Bound states of a waveguide junction with four leads

· · · ↑ · ·
· ↑ · A B ·
· C D E F G
· · · H · ↓
· I J K · ·
← L · · · ·

The lettered columns are 2, 3, 2, 1 and 3 wide, and the rows, from the top, 1, 1, 3, 2 and 3 high. Each arrow continues its row or column to infinity. With hard walls, bound the eigenvalues λₙ of −∇² below the continuum.

Bounds are rounded outwards (lower ones down, upper ones up).

The leads are 2 and 3 wide, so the continuum's edge is π²/9 = 1.096623. Cutting off the leads and separating these pieces, with Neumann conditions on all sides that aren't entirely wall, can only lower any level that lies below the edge:

piece | size | hard on | levels/π²
AE | 2×2 | no side | 0 + 0 = 0; too high: 0 + (1/2)² = 1/4
BF | 1×2 | bottom, top | too high: 0 + (1/2)² = 1/4
CD | 5×1 | left, bottom | too high: (1/10)² + (1/2)² = 13/50
G | 3×1 | right, top | too high: (1/6)² + (1/2)² = 5/18
H | 2×3 | left, right | too high: (1/2)² + 0 = 1/4
I | 2×2 | left, top | too high: (1/4)² + (1/4)² = 1/8
J | 3×2 | bottom, top | too high: 0 + (1/2)² = 1/4
K | 2×2 | right, bottom | too high: (1/4)² + (1/4)² = 1/8
L | 2×3 | right, bottom | (1/4)² + (1/6)² = 13/144; too high: (1/4)² + (1/2)² = 5/16

With two values below 1/9, at most two levels lie there. Hard walls around AEHK give 53/196, too high to show binding.

Hersch's method gives each shared border its own number p, and adds p∫ψ² over that border to the energy on one side and −p∫ψ² on the other, which changes nothing in total. Each rectangle then separates into intervals with these Robin coefficients at their ends (∞ at walls, 0 at leads), and the lettered part's energy is at least the lowest rectangle's level. The table gives each interval's two coefficients and its ground state, with rounded constants and coordinates measured within the rectangle, and adds up the exact levels, each rounded down.

cell | x ends: ground state | y ends: ground state | level ≥
A | (∞, 1.2): sin(1.18x) | (−0.2, 0): cosh(0.463(1−y)) | 1.396 − 0.215 = 1.181
B | (−1.2, ∞): sinh(0.790(1−x)) | (−0.3, ∞): sin(1.35(1−y)) | −0.625 + 1.829 = 1.204
C | (∞, −1.1): sinh(1.07x) | (∞, 0): sin(πy/2) | −1.145 + 2.467 = 1.322
D | (1.1, −2.9): cosh(2.90x + 0.40) | (∞, ∞): sin(πy) | −8.411 + 9.869 = 1.458
E | (2.9, 1.3): sin(1.06x + 0.35) | (−0.1, 0.2): cos(0.278y + 0.35) | 1.113 + 0.077 = 1.190
F | (−1.3, 1.1): cosh(1.32(1−x) + 1.2) | (∞, 0.3): sin(1.74y) | −1.735 + 3.032 = 1.297
G | (−1.1, ∞): sinh(1.10(3−x)) | (0, ∞): cos(πy/2) | −1.204 + 2.467 = 1.263
H | (∞, ∞): sin(πx/2) | (−1.1, 0.1): cosh(1.10(3−y) + 0.091) | 2.467 − 1.216 = 1.251
I | (∞, 1.1): sin(1.16x) | (−0.6, ∞): sinh(0.395(2−y)) | 1.354 − 0.157 = 1.197
J | (−1.1, 0.6): cosh(1.10(3−x) + 0.61) | (∞, ∞): sin(πy/2) | −1.212 + 2.467 = 1.255
K | (−0.6, ∞): sinh(0.395(2−x)) | (∞, 1.1): sin(1.16y) | −0.157 + 1.354 = 1.197
L | (0, ∞): cos(πx/4) | (∞, 0.6): sin(0.749y) | 0.616 + 0.560 = 1.176

The lowest is 1.176, which clears the edge.

Cut each lead off. A hard wall at the cut raises the levels. A Robin wall with the coefficient κ = √(t − ε), where t is that lead's threshold, can only lower any level that lies below the energy ε. With ε at the edge, finite elements (Lehmann–Goerisch from below, Ritz from above) bracket the count:

lead kept, in widths | Robin levels ≥ | hard levels ≤ | count | time
0 | 1.382 | 2.230 | 0 | 0.4 s
1/2 | 1.223 | 1.663 | 0 | 0.2 s
3/2 | 1.140 | 1.279 | 0 | 0.3 s

So no level lies below the edge.